The Neumann gap of a polyomino of 21 squares

· · · · A · · ·
· B · · C · · ·
· D E F G · · ·
H I J K L M N O
· P Q R S T · ·
· U · · · · · ·

With ∂ψ/∂n = 0 on the boundary of these 21 unit squares, the continuum −∇² has λ₁ = 0. Bound λ₂. How good are the upper bounds from its area and moments?

Bounds are rounded outwards (lower ones down, upper ones up). Widths and ratios come from the printed bounds.

Let m be the mean of ψ on a square. Over adjacent pairs, Σ(m − m′)² ≤ ∫|∇ψ|², and the variance within the squares is at most ∫|∇ψ|²/π². Adding the variances between and within them gives 1/λ₂ ≤ 1/a + 1/π², where a is the gap of the squares' graph Laplacian.

Dropping DI, EJ, GL, PQ, QR, RS and ST leaves a tree. Join every pair of squares by its path. By Cauchy–Schwarz, 21/a is at most the largest total length of the paths through one link.

link | smaller side | sizes | each side's summed distances to it | total length
FK | ABCDEFG | 7, 14 | 12, 31 | 7×14 + 14×12 + 7×31 = 483
JK | HIJPQU | 6, 15 | 9, 35 | 6×15 + 15×9 + 6×35 = 435
KL | LMNOST | 6, 15 | 9, 35 | 6×15 + 15×9 + 6×35 = 435
IJ | HIPU | 4, 17 | 4, 51 | 4×17 + 17×4 + 4×51 = 340
LM | MNOT | 4, 17 | 4, 51 | 4×17 + 17×4 + 4×51 = 340
EF | BDE | 3, 18 | 3, 51 | 3×18 + 18×3 + 3×51 = 261
FG | ACG | 3, 18 | 3, 51 | 3×18 + 18×3 + 3×51 = 261
CG | AC | 2, 19 | 1, 69 | 2×19 + 19×1 + 2×69 = 195
DE | BD | 2, 19 | 1, 69 | 2×19 + 19×1 + 2×69 = 195
IP | PU | 2, 19 | 1, 69 | 2×19 + 19×1 + 2×69 = 195
MN | NO | 2, 19 | 1, 69 | 2×19 + 19×1 + 2×69 = 195
AC | A | 1, 20 | 0, 88 | 20 + 88 = 108
BD | B | 1, 20 | 0, 88 | 20 + 88 = 108
NO | O | 1, 20 | 0, 88 | 20 + 88 = 108
PU | U | 1, 20 | 0, 88 | 20 + 88 = 108
HI | H | 1, 20 | 0, 71 | 20 + 71 = 91
MT | T | 1, 20 | 0, 71 | 20 + 71 = 91
JQ | Q | 1, 20 | 0, 58 | 20 + 58 = 78
LS | S | 1, 20 | 0, 58 | 20 + 58 = 78
KR | R | 1, 20 | 0, 49 | 20 + 49 = 69

So a ≥ 1/23 and λ₂ ≥ 0.0432. The full Laplacian has the diagonal (1, 1, 2, 3, 3, 3, 3, 1, 4, 4, 4, 4, 3, 2, 1, 3, 3, 3, 3, 2, 1). With 0.177 taken off it, the pivots are 0.823, 0.823, 0.608, 1.61, 2.20, 2.37, 0.756, 0.823, 1.76, 2.17, 2.19, 0.895, 1.71, 1.24, 0.014, −10.2, 7.98, 4.31, 3.18, 0.748, 0.010. Only P's is negative, so a > 0.177 and λ₂ ≥ 0.173. From above, try a bilinear ψ with these corner values:

  ·   ·   ·   ·   4   4   ·   ·   ·
  ·  −9  −9   ·   4   4   ·   ·   ·
  ·  −9  −8  −3   2   3   ·   ·   ·
−10  −9  −7  −3   1   6  12  17  19
−10  −9  −7  −3   2   7  11  17  19
  ·  −9  −8  −3   2   7   8   ·   ·
  ·  −9  −9   ·   ·   ·   ·   ·   ·

Summed from A to U, ∫|∇ψ|² = (0 + 4 + 16 + 16 + 124 + 124 + 76 + 6 + 24 + 96 + 124 + 156 + 154 + 184 + 24 + 16 + 124 + 150 + 150 + 60 + 4)/6 = 272, ∫ψ² = (576 + 2758 + 388 + 2458 + 1054 + 82 + 358 + 3252 + 2316 + 948 + 82 + 654 + 2992 + 7402 + 11676 + 2458 + 1054 + 84 + 804 + 2478 + 2758)/36 = 3886/3 and ∫ψ = −3/4. Without its mean, ψ gives λ₂ ≤ 0.210. On triangles of diameter h, Crouzeix–Raviart elements with Liu's correction, and conforming linear ones, give these lower and upper bounds:

h | edges | lower | upper | width/upper | time
1 | 141 | 0.185 | 0.209 | 11% | 7 ms
1/2 | 534 | 0.1921 | 0.2010 | 4.4% | 20 ms
1/4 | 2076 | 0.1947 | 0.1982 | 1.8% | 30 ms
1/8 | 8184 | 0.1957 | 0.1971 | 0.71% | 0.3 s (also bounding λ₃ to λ₆)

From the picture's lower left corner, the centroid is (7/2, 113/42), the variances of x and y are 41/12 and 2603/1764, and their covariance is 1/7. So x, less its mean, gives λ₂ ≤ 0.293, which is 1.5 times the table's 0.1971. The disc of equal area (Szegő–Weinberger) gives 1.8412²π/21 ≤ 0.508, or 2.6 times.